Exactly solvable pieces for the spin-1 Heisenberg model on the trellis lattice with centred triangles, J = (1, −1, 1, 1/2, 3/4)

Spins 1 sit on the infinite trellis lattice with centred triangles. Its 2D cell has four sites (A1, A2, B1, B2), and A1(1,0) is A1 shifted by (1,0) cells. Each cell's eleven bonds form five symmetry classes:
class 1, J₁ = 1: A1–A1(1,0), A2–A2(1,0) (making chains)
class 2, J₂ = −1: A1–A2, A1–A2(1,0) (making chains)
class 3, J₃ = 1: A1–A2(0,1) (making dimers)
class 4, J₄ = 1/2: A1–B1, A2–B2 (spokes, making dimers)
class 5, J₅ = 3/4: A1–B2, A1–B2(1,0), A2–B1, A2–B1(−1,0) (spokes, making chains)
H = Σ J Sᵢ·Sⱼ counts each bond once, with ħ = 1. Bound the ground-state energy per site, e.

Decimal bounds are rounded outwards (lower ones down, upper ones up). Gaps and percentages come from the printed numbers.

Let cₖ be the mean of ⟨S·S⟩ over class k. The classes have 1/2, 1/2, 1/4, 1/2 and 1 bonds per site, so e = (1/2)c₁ − (1/2)c₂ + (1/4)c₃ + (1/4)c₄ + (3/4)c₅. An operator inequality on a small piece, averaged over its symmetry copies, constrains c₁, c₂, c₃, c₄ and c₅ in any state. Minimizing e under such constraints gives a lower bound. A piece's sites are numbered as listed, and a sum of spins shares its letter with its quantum number.

Single bonds allow −2 ≤ c₁, c₂, c₃, c₄, c₅ ≤ 1, so e ≥ −4, with the optimum c = (−2, 1, −2, −2, −2).

Stars.
(a) On the four-arm star {A1, B1, B2, A2(0,1), B2(1,0)}, K = S₂+S₃+S₄+S₅ and T = S₁+K give S₁·K = (1/2)T(T+1) − (1/2)K(K+1) − 1, with minimum −5 at (K, T) = (4, 3) (next −4 at (3, 2), then −3 at (2, 1)). Its bonds 1–4 (class 3), 1–2 (class 4) and 1–3, 1–5 (class 5) give c₃ + c₄ + 2c₅ ≥ −5, which the last optimum's −8 violates.
(b) On the five-arm star {A1, B1, B2, A1(1,0), A1(−1,0), B2(1,0)}, K = S₂+…+S₆ and T = S₁+K give S₁·K = (1/2)T(T+1) − (1/2)K(K+1) − 1, with minimum −6 at (K, T) = (5, 4) (next −5 at (4, 3), then −4 at (3, 2)). Its bonds 1–4, 1–5 (class 1), 1–2 (class 4) and 1–3, 1–6 (class 5) give 2c₁ + c₄ + 2c₅ ≥ −6, which the last optimum's −10 violates.
(c) The five-arm star {A1, B2, A1(1,0), A1(−1,0), A2(0,1), B2(1,0)} has the levels of (b). Its bonds 1–3, 1–4 (class 1), 1–5 (class 3) and 1–2, 1–6 (class 5) give 2c₁ + c₃ + 2c₅ ≥ −6, which the last optimum's −10 violates.
By c₂ ≤ 1, (a), (b) and (c), e = (1/2)(−c₂) + (1/8)(c₃ + c₄ + 2c₅) + (1/8)(2c₁ + c₄ + 2c₅) + (1/8)(2c₁ + c₃ + 2c₅) ≥ −1/2 − 5/8 − 3/4 − 3/4 = −21/8, now at c = (−1, 1, −1, −1, −3/2).

Simplices.
(d) On the triangle {A1, B2, A1(−1,0)}, T = S₁+S₂+S₃ gives S₁·S₂ + S₁·S₃ + S₂·S₃ = (1/2)T(T+1) − 3, with minimum −3 at T = 0 (next −2 at 1, then 0 at 2). Its bonds 1–3 (class 1) and 1–2, 2–3 (class 5) give c₁ + 2c₅ ≥ −3, which the last optimum's −4 violates.
The new optimum also rests on pieces of an earlier kind.
(e) On the two-arm star {A1, B1, A2(0,1)}, K = S₂+S₃ and T = S₁+K give S₁·K = (1/2)T(T+1) − (1/2)K(K+1) − 1, with minimum −3 at (K, T) = (2, 1) (next −2 at (1, 0), then −1 at (1, 1) and (2, 2)). Its bonds 1–3 (class 3) and 1–2 (class 4) give c₃ + c₄ ≥ −3, which the last optimum's −2 satisfies.
(f) On the three-arm star {A1, B1, A1(1,0), A2(0,1)}, K = S₂+S₃+S₄ and T = S₁+K give S₁·K = (1/2)T(T+1) − (1/2)K(K+1) − 1, with minimum −4 at (K, T) = (3, 2) (next −3 at (2, 1), then −2 at (1, 0)). Its bonds 1–3 (class 1), 1–4 (class 3) and 1–2 (class 4) give c₁ + c₃ + c₄ ≥ −4, which the last optimum's −3 satisfies.
By c₂ ≤ 1, (e), (f) and (d), e = (1/2)(−c₂) + (1/8)(c₃ + c₄) + (1/8)(c₁ + c₃ + c₄) + (3/8)(c₁ + 2c₅) ≥ −1/2 − 3/8 − 1/2 − 9/8 = −5/2, now at c = (−1, 1, −2, −1, −1).

Complete multipartite pieces gain nothing, as c = (−1, 1, −2, −1, −1) still satisfies all 7 inequalities kept for these pieces, which aren't listed here.

Pieces with weighted inner bonds.
(g) On the triangle {A1, A2, A2(1,0)}, K = S₂+S₃ and T = S₁+K give −2S₁·K + S₂·S₃ = −T(T+1) + (3/2)K(K+1), with minimum −3 at (K, T) = (1, 2) and (2, 3) (next −2 at (0, 1), then 1 at (1, 1)). Its bonds 2–3 (class 1) and 1–2, 1–3 (class 2), counted with their weights, give c₁ − 4c₂ ≥ −3, which the last optimum's −5 violates.
(h) On the 5-site piece {A1, B1, A2(0,1), B2, A1(−1,0)}, K = S₄+S₅, L = S₂+S₃+K and T = S₁+L give S₁·L + S₄·S₅ = (1/2)T(T+1) − (1/2)L(L+1) + (1/2)K(K+1) − 3, with minimum −5 at (K, L, T) = (0, 2, 1) and (1, 3, 2) (next −4). Its bonds 1–5 (class 1), 1–3 (class 3), 1–2 (class 4) and 1–4, 4–5 (class 5) give c₁ + c₃ + c₄ + 2c₅ ≥ −5, which the last optimum's −6 violates.
(i) On the 7-site piece {A1, B1, A2(0,1), B2, A1(−1,0), A1(1,0), B2(1,0)}, K = S₄+S₅, L = S₆+S₇, M = S₂+S₃+K+L and T = S₁+M give S₁·M + S₆·S₇ + S₄·S₅ = (1/2)T(T+1) − (1/2)M(M+1) + (1/2)L(L+1) + (1/2)K(K+1) − 5, with minimum −7 at (K, L, M, T) = (0, 0, 2, 1), (0, 1, 3, 2) and (1, 1, 4, 3) (next −6), up to swapping like groups of sites. Its bonds 1–5, 1–6 (class 1), 1–3 (class 3), 1–2 (class 4) and 1–4, 1–7, 4–5, 6–7 (class 5) give 2c₁ + c₃ + c₄ + 4c₅ ≥ −7, which the last optimum's −9 violates.
By (g), (h) and (i), e = (1/8)(c₁ − 4c₂) + (1/8)(c₁ + c₃ + c₄ + 2c₅) + (1/8)(2c₁ + c₃ + c₄ + 4c₅) ≥ −3/8 − 5/8 − 7/8 = −15/8, now at c = (0, 3/4, −2, −1, −1).

Trial states give upper bounds.
Point the spins in a plane, with A1 at 0°, A2 at 50°, B1 at 180°, B2 at 230°, and turn them by 260° and 130° per cell along the two axes. Then c₁ = cos 100°, c₂ = cos 50°, c₃ = cos 180°, c₄ = cos 180° and c₅ = cos 130°, so e ≤ −1.3903.
Put B1 and B2 down and A1 and A2 up, reversing with each step along the second axis. Then 0 of 2, 0 of 2, 1 of 1, 2 of 2 and 4 of 4 bonds are antiparallel, so c = (1, 1, −1, −1, −1) and e ≤ −5/4 = −1.25.
On each antiparallel bond, with i up and j down, now apply exp(−2iθ SˣᵢSʸⱼ), and write s = sin θ, u = cos θ. These gates commute, and a partner of spin S shortens a site's mean spin by u^(2S). Summing 2S over a site's partners gives m = 8 (A1, A2) and 6 (B1, B2). With g = uᵐ⁻¹, a gated bond's ⟨S·S⟩ is multiplied by gᵢgⱼ + s(gᵢ + gⱼ), and any other's by u^(2S) for each partner that its ends don't share:
  c₁ = u¹²
  c₂ = u⁸
  c₃ = −u¹⁴ − 2su⁷
  c₄ = −u¹² − su⁵ − su⁷
  c₅ = −u¹² − su⁵ − su⁷
At s = 0.16, c ≈ (0.8559, 0.9015, −1.1262, −1.1520, −1.1520) and e ≤ −1.4563.

Each row keeps the pieces above it, except in the last column. Gaps run from the exact fractions above to the −1.4563 of the gated state, relative to its magnitude.
pieces added | inequalities kept for these pieces (the strongest for each left side) | e ≥ | gap | e ≥ from these and single bonds
single bonds | 10 | −4.0000 | 175% | −4.0000
stars | 70 | −2.6250 | 80% | −2.6250
simplices | 4 | −2.5000 | 72% | −2.8750
complete multipartite pieces | 7 | −2.5000 | 72% | −3.5000
pieces with weighted inner bonds | 591 | −1.8750 | 29% | −1.8750
The last column also rests on:
  2c₄ + 2c₅ ≥ −6, from equal weights on the square {A1, A2, B1, B2} (opposite corners first)
  2c₁ + 2c₃ ≥ −6, from equal weights on the square {A1, A2(1,1), A1(1,0), A2(0,1)} (opposite corners first)
  for simplices, e = (1/8)c₁ + (1/2)(−c₂) + (1/4)c₃ + (1/4)c₄ + (3/8)(c₁ + 2c₅) ≥ −1/4 − 1/2 − 1/2 − 1/2 − 9/8 = −23/8
  for complete multipartite pieces, e = (1/4)c₁ + (1/2)(−c₂) + (1/2)c₅ + (1/8)(2c₄ + 2c₅) + (1/8)(2c₁ + 2c₃) ≥ −1/2 − 1/2 − 1 − 3/4 − 3/4 = −7/2
Of the inequalities kept in all rows together, 661 aren't printed above, as no bound in the table needs them.

So −1.8750 ≤ e ≤ −1.4563. The gated state leaves slack 0.2499 in (g), 1.2737 in (h) and 1.8256 in (i). Multiplied by 1/8, 1/8 and 1/8, that is 7%, 38% and 55% of the gap of 0.4187. With e ≤ −1.4563, single bonds and the lettered inequalities force c₂ ≥ −0.463; c₅ ≤ 0.225.

Varying J₃ alone also uses:
  c₁ + 2c₄ + 4c₅ ≥ −7, from weights 2 (1–2, 1–3, 1–4) and 1 (3–4) on the tailed triangle {B1, A1, A2, A2(1,0)}
  2c₁ + c₄ + 4c₅ ≥ −6, from weights 1 (1–2, 1–3, 1–4, 1–5, 1–6, 3–4, 5–6) on the 6-site piece {A1, B1, B2, A1(−1,0), A1(1,0), B2(1,0)}
  4c₁ + 2c₄ + 6c₅ ≥ −10, from weights 2 (1–2, 1–3, 1–4, 1–5, 1–6) and 1 (3–4, 5–6) on the 6-site piece {A1, B1, B2, A1(−1,0), A1(1,0), B2(1,0)}
  4c₁ + 2c₃ + 2c₄ + 6c₅ ≥ −12, from weights 2 (1–2, 1–3, 1–4, 1–5, 1–6, 1–7) and 1 (4–5, 6–7) on the 7-site piece {A1, B1, A2(0,1), B2, A1(−1,0), A1(1,0), B2(1,0)}
The bound is then a broken line:
J₃ | optimal c | e ≥
0 to 2/3 | (−1/3, 2/3, −1, −4/3, −1) | −19/12 − (1/4)J₃
2/3 to 1 | (0, 3/4, −3/2, −3/2, −1) | −3/2 − (3/8)J₃
1 to 2 | (0, 3/4, −2, −1, −1) | −11/8 − (1/2)J₃